When do the charges 4 and −5 bind the state (0,0,2)?

An electron in ℝ³ has H = −½Δ − 4/r_A + 5/r_B in atomic units, with A and B fixed R apart. In ξ = (r_A+r_B)/R and η = (r_B−r_A)/R, that state has axial angular momentum m = 2, no node in ξ and no node in η. We enclose the critical distance R* beyond which its energy E is negative.

Bounds are rounded outwards (lower ones down, upper ones up). Gaps and percentages come from the printed bounds, and the last table's shares are rounded down.

Far apart it is A's n = 3 parabolic state with n₁ = 0 and n₂ = 0, and E ≈ −8/9 + 5/R, whose first two terms cancel at R = 5.625. By scaling, a level once bound stays so as R grows. At zero energy, 2r_Ar_B·H splits into X = −∂(ξ²−1)∂ + 4/(ξ²−1) + Rξ and Y = −∂(1−η²)∂ + 4/(1−η²) − 9Rη. The state is bound exactly when X's lowest eigenvalue α and Y's lowest β have α + β < 0.
Put κ² = 2R and x = κ(ξ−1). Expand in Laguerre functions, f = x e^(−x/2) Σ cₖLₖ⁽²⁾(x), whose squared norms go as the binomials C(k+2,2). X is the diagonal κ(2k+3) + κ²/2 + ¼, plus D†D with D = x d/dx + ½, minus 2κ/(x+2κ). D†D is a sum of squares, Σ ¼C(k+2,2)[k·cₖ₋₁ − (k+3)cₖ₊₁]². The last term is −1 plus more squares, since f²x/(x+2κ) is the minimum of (f−d)² + xd²/(2κ) over a second series d with coefficients dₖ. On series Σ (2l+1)uₗPₗ⁽²⁾(η) of associated Legendre functions, Y has the form Σ C(l+2,4)[(2l+1)(l²+l−9R)uₗ² + 9R(l+3)(uₗ−uₗ₊₁)²]. Dropping squares lowers every eigenvalue, setting coefficients to zero raises it, and the negative pivots of Gaussian elimination count a form's negative eigenvalues. Forms are shown rounded, but their pivots come from the exact ones.

Take κ = 3, so R = 4.5, and drop the squares that reach k ≥ 3 or l ≥ 8. X − 13.5 leaves a tail ≥ 17.2 and
−0.75c₀² + 15.75c₁² + 67.5c₂² + 0.25(3c₁)² + 0.75(c₀ − 4c₂)² + (c₀ − d₀)² + 3(c₁ − d₁)² + 6(c₂ − d₂)² + 0.5(d₀ − d₁)² + 2(d₁ − d₂)²,
with the pivots 1.50 (d₀), 0.333 (c₀), 5.00 (d₁), 19.2 (c₁), 7.13 (d₂), 49.0 (c₂), so α ≥ 13.5. Y + 13.5 leaves a tail ≥ 45.0 and this matrix:
l | diagonal | to l+1 | pivot
2 | 97.5 | −202.5 | 97.5
3 | 892.5 | −1215 | 472
4 | 4523 | −4253 | 1394
5 | 16748 | −11340 | 3779
6 | 50505 | −25515 | 16472
7 | 80325 | – | 40804
With no negative pivot, β ≥ −13.5, so R* ≥ 4.5.

Take κ = 3.1, so R = 4.805, and zero the coefficients with k ≥ 3 or l ≥ 8. X − 15 leaves the form
−1.645c₀² + 13.67c₁² + 64.53c₂² + 0.25(3c₁)² + 0.75(c₀ − 4c₂)² + 1.5(2c₁)² + 2.5(3c₂)² + (c₀ − d₀)² + 3(c₁ − d₁)² + 6(c₂ − d₂)² + 0.4839(d₀ − d₁)² + 1.935(d₁ − d₂)² + 4.839d₂²,
with the pivots 1.48 (d₀), −0.569 (c₀), 5.45 (d₁), 23.3 (c₁), 12.0 (d₂), 118 (c₂), so α < 15. Y + 15 leaves this matrix:
l | diagonal | to l+1 | pivot
2 | 105 | −216.2 | 105
3 | 945 | −1297 | 500
4 | 4725 | −4541 | 1357
5 | 17325 | −12109 | 2131
6 | 51870 | −27244 | −16948
7 | 134190 | – | 177987
With one negative pivot, β < −15, so R* < 4.805.

With R tuned, longer cuts close in on R*:
Laguerre terms | Legendre terms | R* ≥ | R* < | gap/R* | time
2 | 2 | 2.09 | 9.13 | 153% | 9 ms
2 | 4 | 3.85 | 4.73 | 19% | 10 ms
2 | 6 | 4.42 | 4.62 | 4.4% | 10 ms
3 | 6 | 4.578 | 4.597 | 0.41% | 10 ms
4 | 8 | 4.5885 | 4.5949 | 0.14% | 20 ms
6 | 8 | 4.59372 | 4.59401 | 0.0063% | 20 ms
9 | 8 | 4.593937 | 4.593958 | 0.00046% | 30 ms
9 | 10 | 4.5939546 | 4.5939559 | 2.8×10⁻⁵% | 30 ms
The estimate 5.625 was 22% too large.

Past 4.59, separation at E < 0 encloses the energy:
R | E | share of −8/9, at least | large-R series
5.1 | [−0.0525, −0.0524] | 5.8% | 0.0915
6 | [−0.143, −0.142] | 15% | −0.0556
7.4 | [−0.258, −0.257] | 28% | −0.213
9.2 | [−0.368, −0.367] | 41% | −0.345
14 | [−0.538, −0.537] | 60% | −0.532
23 | [−0.673, −0.672] | 75% | −0.671